Temple and Lehmann bounds for a Coulomb, logarithmic and linear potential for bottom–charm mesons in the s wave

In the continuum in three dimensions, H = −0.4∇² + V(r), in GeV and GeV⁻¹, for a reduced mass of 1.25, with V(r) = −0.25/r + 0.4 ln r + 0.1r. Bound the lowest level E with ℓ = 0, using N-term polynomials in r times r e^(−r) or in r² times r e^(−0.3r²) as reduced radial functions. Errors are relative to the kinetic energy.

Bounds are rounded outwards (lower ones down, upper ones up), and Temple's parameter ρ is rounded down. Errors and the gap come from the printed numbers.

Temple's bound, E ≥ ⟨H⟩ − σ²/(ρ − ⟨H⟩) with σ² = ⟨H²⟩ − ⟨H⟩², follows from (H − E)(H − ρ) ≥ 0. It needs a ρ above ⟨H⟩ and no higher than the rest of this sector's spectrum. Interval arithmetic shows V ≥ 1.1115 − 1.52/r. That Coulomb potential, a constant plus 0.4[−b/r] with b = 3.8, adds 0.4[−b²/(2n + 2)²] to that constant for n nodes. It therefore has its second level at 1.1115 + 0.4[−(3.8/4)²] ≈ 0.7505, so take ρ = 0.7505. For reference, node counting gives 0.373503637 < E < 0.373503638, with a kinetic energy near 0.392. The tables give the N-term Ritz upper bound, that state's variance and Temple bound, and Lehmann's lower bound. Brackets give errors from the middle of the node count's interval.

For u = r e^(−r), Hu/u = 0.55/r − 0.4 + 0.1r + 0.4 ln r. ⟨1/r⟩ = 1, ⟨r⟩ = 3/2 = 1.5 and ⟨ln r⟩ ≈ 0.229637, so ⟨H⟩ ≈ 0.391855. The square is 0.3025/r² − 0.44/r + 0.27 − 0.08r + 0.01r² + 0.16 ln²(r) + 0.44 ln(r)/r − 0.32 ln r + 0.08r ln r, so ⟨H²⟩ ≈ 0.605000 − 0.440000 + 0.270000 − 0.120000 + 0.030000 + 0.071627 − 0.118960 − 0.073484 + 0.067556 ≈ 0.29174 and σ² ≈ 0.13819. Temple subtracts 0.13819/0.35865 ≈ 0.3853.
With u normalized and ru added, the matrices of 1, H and H² are S ≈ [[1, 1.5], [1.5, 3]], H ≈ [[0.391855, 0.587782], [0.587782, 1.75056]] and G ≈ [[0.29174, 0.0326095], [0.0326095, 1.65335]]. From the unrounded entries, Ritz's equation is λ² − 1.55038λ + 0.453972 ≈ 0. Lehmann's bound, the best Temple bound in the span, is the root below ρ of det(G − ρH − λ(H − ρS)), here λ² − 5.10378λ + 1.52788 ≈ 0.
N | Ritz | its σ² | its Temple bound | Lehmann
1 | 0.392 (4.7%) | 0.1382 | 0.006 (94%) | 0.006 (94%)
2 | 0.392 (4.7%) | 0.1382 | 0.006 (94%) | 0.319 (14%)
3 | 0.3770 (0.89%) | 0.0196 | 0.324 (13%) | 0.3643 (2.3%)
4 | 0.37363 (0.032%) | 0.000242 | 0.37298 (0.13%) | 0.37311 (0.10%)
6 | 0.373519 (0.0039%) | 0.0000796 | 0.37330 (0.052%) | 0.37337 (0.034%)
8 | 0.37350433 (0.00018%) | 0.000117 | 0.37319 (0.080%) | 0.373409 (0.024%)
At N = 8 (0.1 s), the Ritz state's innermost 1% of probability carries 97% of σ², and its outermost 1% carries under 1%. The node count's ρ = 0.99 would take Lehmann's bound to 0.373460 (0.011%).

For u = r e^(−0.3r²), Hu/u = −0.25/r + 0.72 + 0.1r − 0.144r² + 0.4 ln r. ⟨1/r⟩ = 0.4√15/√π ≈ 0.8740387, ⟨r⟩ = 2√15/(3√π) ≈ 1.456731, ⟨r²⟩ = 5/2 = 2.5 and ⟨ln r⟩ ≈ 0.2736578, so ⟨H⟩ ≈ 0.396627. The square is 0.0625/r² − 0.36/r + 0.4684 + 0.216r − 0.19736r² − 0.0288r³ + 0.020736r⁴ + 0.16 ln²(r) − 0.2 ln(r)/r + 0.576 ln r + 0.08r ln r − 0.1152r² ln r, so ⟨H²⟩ ≈ 0.0750000 − 0.3146539 + 0.4684000 + 0.3146539 − 0.4934000 − 0.1398462 + 0.2160000 + 0.0493743 + 0.0058027 + 0.1576269 + 0.0544008 − 0.1748134 ≈ 0.218545 and σ² ≈ 0.06123. Temple subtracts 0.06123/0.3539 ≈ 0.1730.
Adding r²u gives S ≈ [[1, 2.5], [2.5, 10.4167]], H ≈ [[0.396627, 1.02839], [1.02839, 7.32641]] and G ≈ [[0.218545, 0.542743], [0.542743, 7.05401]]. From the unrounded entries, Ritz's equation is λ² − 1.51584λ + 0.443585 ≈ 0. Lehmann's is λ² − 1.65136λ + 0.322098 ≈ 0.
N | Ritz | its σ² | its Temple bound | Lehmann
1 | 0.397 (6.0%) | 0.0612 | 0.223 (38%) | 0.223 (38%)
2 | 0.397 (6.0%) | 0.0624 | 0.220 (39%) | 0.225 (38%)
3 | 0.3811 (1.9%) | 0.0443 | 0.261 (29%) | 0.281 (24%)
4 | 0.3795 (1.5%) | 0.0416 | 0.267 (27%) | 0.283 (23%)
6 | 0.3764 (0.74%) | 0.0330 | 0.288 (22%) | 0.300 (19%)
8 | 0.3753 (0.46%) | 0.0280 | 0.300 (19%) | 0.310 (16%)
At N = 8 (0.7 s), the Ritz state's innermost 1% of probability carries 75% of σ², and its outermost 1% carries 2%.

With ρ = 0.7505, the tables give at best 0.373409 ≤ E ≤ 0.37350433, a gap of 0.024%.